The best order of 6 unequal inverse-square repellers in a linear harmonic trap

6 classical particles move on the x axis: 2 of kind A (charge q = 1, trap energy 0.5x²), 1 of kind B (charge q = 2, trap energy 1.5x²), 1 of kind C (charge q = 3, trap energy 1.5x²) and 2 of kind D (charge q = 4, trap energy 2x²). A pair at distance r adds qq′/r². Find the order in the ground state, and enclose its energy E₀.

Bounds, including the cost of other orders, are rounded outwards (lower ones down, upper ones up), and the closest rival's energy down and its slack up. Percentages come from the printed bounds.

Clusters first. Write each trap energy as kx²/2. The k total 16, so Lagrange's identity bounds the trap energy below by Σ_pairs kk′r²/32, and each pair can be minimized alone.
pair | number | energy | best r | minimum
AA | 1 | (1/32)r² + 1/r² | 2.378 | 0.3536
AB | 2 | (3/32)r² + 2/r² | 2.149 | 0.8660
AC | 2 | (3/32)r² + 3/r² | 2.378 | 1.0607
AD | 4 | (1/8)r² + 4/r² | 2.378 | 1.4142
BC | 1 | (9/32)r² + 6/r² | 2.149 | 2.5981
BD | 2 | (3/8)r² + 8/r² | 2.149 | 3.4641
CD | 2 | (3/8)r² + 12/r² | 2.378 | 4.2426
DD | 1 | (1/2)r² + 16/r² | 2.378 | 5.6569
So E₀ ≥ 33.53. The sum of a triple's three such pair energies has the minimum (certified as below) ABA 2.305 (×1), ACA 2.795 (×1), ADA 3.518 (×2), ABC 5.083 (×2), ABD 6.444 (×4), ADC 7.607 (×4), ADD 9.614 (×2), CBD 12.097 (×2), DBD 14.832 (×1), CDD 17.145 (×1). Each pair lies in 4 triples, and dividing the total by 4 gives E₀ ≥ 38.47. The 15 clusters of 4, divided by 6, give 43.13. The 6 clusters of 5, divided by 4, give 47.27.

In a fixed order each pair energy is convex in x′ − x, so it lies above its tangent at trial positions, a constant force 2qq′/r³. The particles then decouple. With G the net force on one from the others, minimizing kx²/2 − Gx gives E ≥ E_trial − Σ (kx − G)²/(2k) for that whole order. Take ACDBDA at −3.38, −2.09, −0.66, 0.56, 1.84, 3.25. For each later particle, a row gives the distance, the pair energy and the force on that particle.
A₁ | 1.29, 1.8028, 2.795 | 2.72, 0.5407, 0.398 | 3.94, 0.1288, 0.065 | 5.22, 0.1468, 0.056 | 6.63, 0.0227, 0.007
C₂ | 1.43, 5.8683, 8.207 | 2.65, 0.8544, 0.645 | 3.93, 0.777, 0.395 | 5.34, 0.1052, 0.039
D₃ | 1.22, 5.3749, 8.811 | 2.5, 2.56, 2.048 | 3.91, 0.2616, 0.134
B₄ | 1.28, 4.8828, 7.629 | 2.69, 0.2764, 0.205
D₅ | 1.41, 2.012, 2.854
particle | G | kx | slack
A₁ | −3.321 | −3.38 | 0.00174
C₂ | −6.491 | −6.27 | 0.00814
D₃ | −2.388 | −2.64 | 0.00794
B₄ | 1.687 | 1.68 | 8.17×10⁻⁶
D₅ | 7.274 | 7.36 | 0.000925
A₆ | 3.239 | 3.25 | 6.05×10⁻⁵
The rows' pair energies sum to 2.6418 + 7.6049 + 8.1965 + 5.1592 + 2.012, and the trap adds 25.6584. The minimum for ACDBDA is therefore in [51.253, 51.273].

trial for ACDBDA | lower | upper | gap/E₀
equal spacing 1.3 from −3.35, matched to the equilibrium | 45.7 | 51.7 | 12%
equilibrium rounded to 0.1 | 48.3 | 51.5 | 6.2%
equilibrium rounded to 0.01 | 51.253 | 51.273 | 0.039%
equilibrium rounded to 0.001 | 51.27134 | 51.27149 | 0.00029%
Measured from the final upper bound, the cluster bounds leave 35%, 25%, 16% and 7.8%.

The closest rival, ACBDDA, taken at −3.35, −2.07, −0.87, 0.35, 1.87, 3.28, has the unbalanced forces 0.006, 0.002, 0.172, −0.167, 0.005, −0.006, so it can't go below its energy less its slack, 51.463 − 0.009 = 51.454. Certifying all 90 orders (up to reflection) at their equilibria, in interval arithmetic, took 0.1 s. The table has the lowest 14 and the highest two.
rank | order | spacings | E, at least
1 | ACDBDA | 1.28, 1.44, 1.22, 1.28, 1.41 | 51.27147
2 | ACBDDA | 1.28, 1.20, 1.21, 1.52, 1.41 | 51.462
3 | AADBDC | 0.93, 1.20, 1.24, 1.23, 1.52 | 51.778
4 | ADBCDA | 1.41, 1.27, 1.11, 1.39, 1.40 | 51.910
5 | AADDBC | 0.93, 1.20, 1.48, 1.23, 1.28 | 52.266
6 | ABDDCA | 1.17, 1.28, 1.46, 1.44, 1.28 | 52.44
7 | AACBDD | 0.92, 1.09, 1.15, 1.21, 1.58 | 52.61
8 | ADBDAC | 1.41, 1.27, 1.21, 1.08, 1.05 | 52.64
9 | AABDDC | 0.92, 0.98, 1.23, 1.47, 1.53 | 52.66
10 | AADBCD | 0.93, 1.20, 1.23, 1.12, 1.45 | 52.70
11 | AACDBD | 0.92, 1.09, 1.38, 1.22, 1.33 | 52.71
12 | ADDBAC | 1.41, 1.51, 1.20, 0.87, 1.04 | 52.98
13 | ABDCDA | 1.17, 1.27, 1.34, 1.40, 1.40 | 53.01
14 | ABCDDA | 1.16, 1.16, 1.34, 1.52, 1.41 | 53.02
89 | BCAADD | 1.19, 0.89, 0.65, 0.97, 1.54 | 58.87
90 | BDAACD | 1.31, 0.97, 0.65, 0.89, 1.41 | 58.96
The first equilibrium's energy is at most 51.27148. So 51.27147 ≤ E₀ ≤ 51.27148, and the ground state is ACDBDA. Any inequivalent order costs at least 0.19 more, about 0.37% of E₀.